The one-dimensional soft-Coulomb model of [H–He–H]⁺

Three electrons on a continuous line repel by w(r) = 1/√(r² + 1), in atomic units. Fixed nuclei of charges 1, 2 and 1 at x = −2.5, −0.5 and 2.5 attract each with v(x) = −1/√((x + 2.5)² + 1) − 2/√((x + 0.5)² + 1) − 1/√((x − 2.5)² + 1). E is the lowest doublet, and E′ the second doublet. Nuclear repulsion is not included.

Bounds, including those on v, orbital energies and Onsager's cost, are rounded outwards (lower ones down, upper ones up). Gaps and the percentage recovered come from the printed numbers.

Cutting the line at ±12 with Neumann conditions can only lower E, and v ≥ −0.347 outside. With one, two or three electrons out there, their repulsion dropped and the rest bounded as below, the energy is at least −3.941 − 0.347 = −4.288, −2.317 − 2 × 0.347 = −3.011 or −3 × 0.347 = −1.041. So a lower bound for |x| < 12 holds on the whole line, up to −4.288.

At the nuclei, v(−2.5) = −1 − 2/√5 − 1/√26 = −2.091, v(−0.5) = −1/√5 − 2 − 1/√10 = −2.763 and v(2.5) = −1/√26 − 2/√10 − 1 = −1.829. Inside the cuts, orbitals 1 to 4 have energies of at least −2.317, −1.738, −1.434, −1.050. Dropping w gives E ≥ −2 × 2.317 − 1.738 = −6.372.

Onsager: w is positive definite, so the three electrons with countercharges 0.7, 1.3 and 0.7 at −2.5, −0.5 and 2.5 have energy ≥ 0, self-terms included. In place of their repulsion, v becomes −0.3/√((x + 2.5)² + 1) − 0.7/√((x + 0.5)² + 1) − 0.3/√((x − 2.5)² + 1), at a cost of ½(3 + 0.7² + 1.3² + 0.7²)w(0) + 0.91w(2) + 0.91w(3) + 0.49w(5) ≤ 3.626. The new levels inside the cuts give E ≥ −2 × 0.702 − 0.432 − 3.626 = −5.462, recovering 59% of w's effect (about 1.54).

A preliminary trial state gives E ≤ −4.83. Bazley's inequality w ≥ P[P(w + c)⁻¹P]⁻¹P − c holds for any projection P and shift c > 0. If P keeps the orbital products with energy under the cutoff −4.83 + 3c, all others stay at or above −4.83, and a finite matrix gives the bound. Projected singly, the pairs in the orbitals (1,1,2), even or odd under exchange, would trade means for harmonic means:
pair | number | ⟨w⟩ | 1/⟨1/(w + 0.2)⟩ − 0.2
(1,1) even | 1 | 0.733 | 0.678
(1,2) odd | 1.5 | 0.541 − 0.097 ≈ 0.444 | 0.406
(1,2) even | 0.5 | 0.541 + 0.097 ≈ 0.638 | 0.566
First order is about −6.372 + 0.733 + 1.5 × 0.444 + 0.5 × 0.638 ≈ −4.654. The cutoff −4.23 keeps 41 doublets and gives −4.845. The best trial state's main configurations in the first eight orbitals have these uncertified weights.
orbitals | energy | in that matrix's lowest state | in the best trial state
(1,1,2) | −2 × 2.317 − 1.738 = −6.372 | 0.6830 | 0.6741
(1,1,3) | −2 × 2.317 − 1.434 = −6.068 | 0.1564 | 0.1557
(1,1,4) | −2 × 2.317 − 1.050 = −5.684 | 0.0794 | 0.0812
(1,2,3) | −2.317 − 1.738 − 1.434 = −5.489 | 0.0688 | 0.0738
(1,3,4) | −2.317 − 1.434 − 1.050 = −4.801 | 0.0022 | 0.0028
(1,2,2) | −2.317 − 2 × 1.738 = −5.793 | 0.0025 | 0.0022
(2,2,3) | −2 × 1.738 − 1.434 = −4.910 | 0.0018 | 0.0020
all others | – | 0.0059 | 0.0082

Rayleigh–Ritz with walls at ±12 gives upper bounds, and gaps are relative to w's effect, 1.54.
c | cutoff | Neumann states | lower | upper | gap | time
0.2 | −4.23 | 41 | −4.845 | −4.832 | 0.84% | 40 ms
0.5 | −3.33 | 125 | −4.8387 | −4.8350 | 0.24% | 60 ms
1 | −1.83 | 500 | −4.83672 | −4.83587 | 0.055% | 0.18 s
1.5 | −0.33 | 1226 | −4.83632 | −4.83603 | 0.019% | 0.88 s
With fewer states, Neumann cuts at ±4 give −4.925 inside but only −5.212 outside, and walls there give −4.735. Neumann cuts at ±6 give −4.839 inside and −4.691 outside, and walls there give −4.833. Altogether −4.83632 ≤ E ≤ −4.83603.

The same method encloses the other state.
state | bound without w (inside the cuts) | main orbitals and weight | lower | upper | minus E
second doublet | −6.068 | (1,1,3), 57% | −4.60915 | −4.60880 | [0.22688, 0.22752]

Moving the three nuclei gives:
spacings | nuclear repulsion | that plus E | E′ − E
1, 2 | 2w(1) + 2w(2) + w(3) = 2.6249 | [−2.9235, −2.9220] | [0.3658, 0.3690]
1.5, 2.5 | 2w(1.5) + 2w(2.5) + w(4) = 2.0947 | [−3.0813, −3.0801] | [0.3008, 0.3034]
2, 3 | 2w(2) + 2w(3) + w(5) = 1.722999 | [−3.11333, −3.11303] | [0.22688, 0.22752]
2.5, 3.5 | 2w(2.5) + 2w(3.5) + w(6) = 1.4566 | [−3.09074, −3.09005] | [0.15998, 0.16266]
3.5, 4.5 | 2w(3.5) + 2w(4.5) + w(8) = 1.1073 | [−3.0142, −3.0128] | [0.0750, 0.0783]
So along this path the total has a local minimum between (1.5, 2.5) and (2.5, 3.5).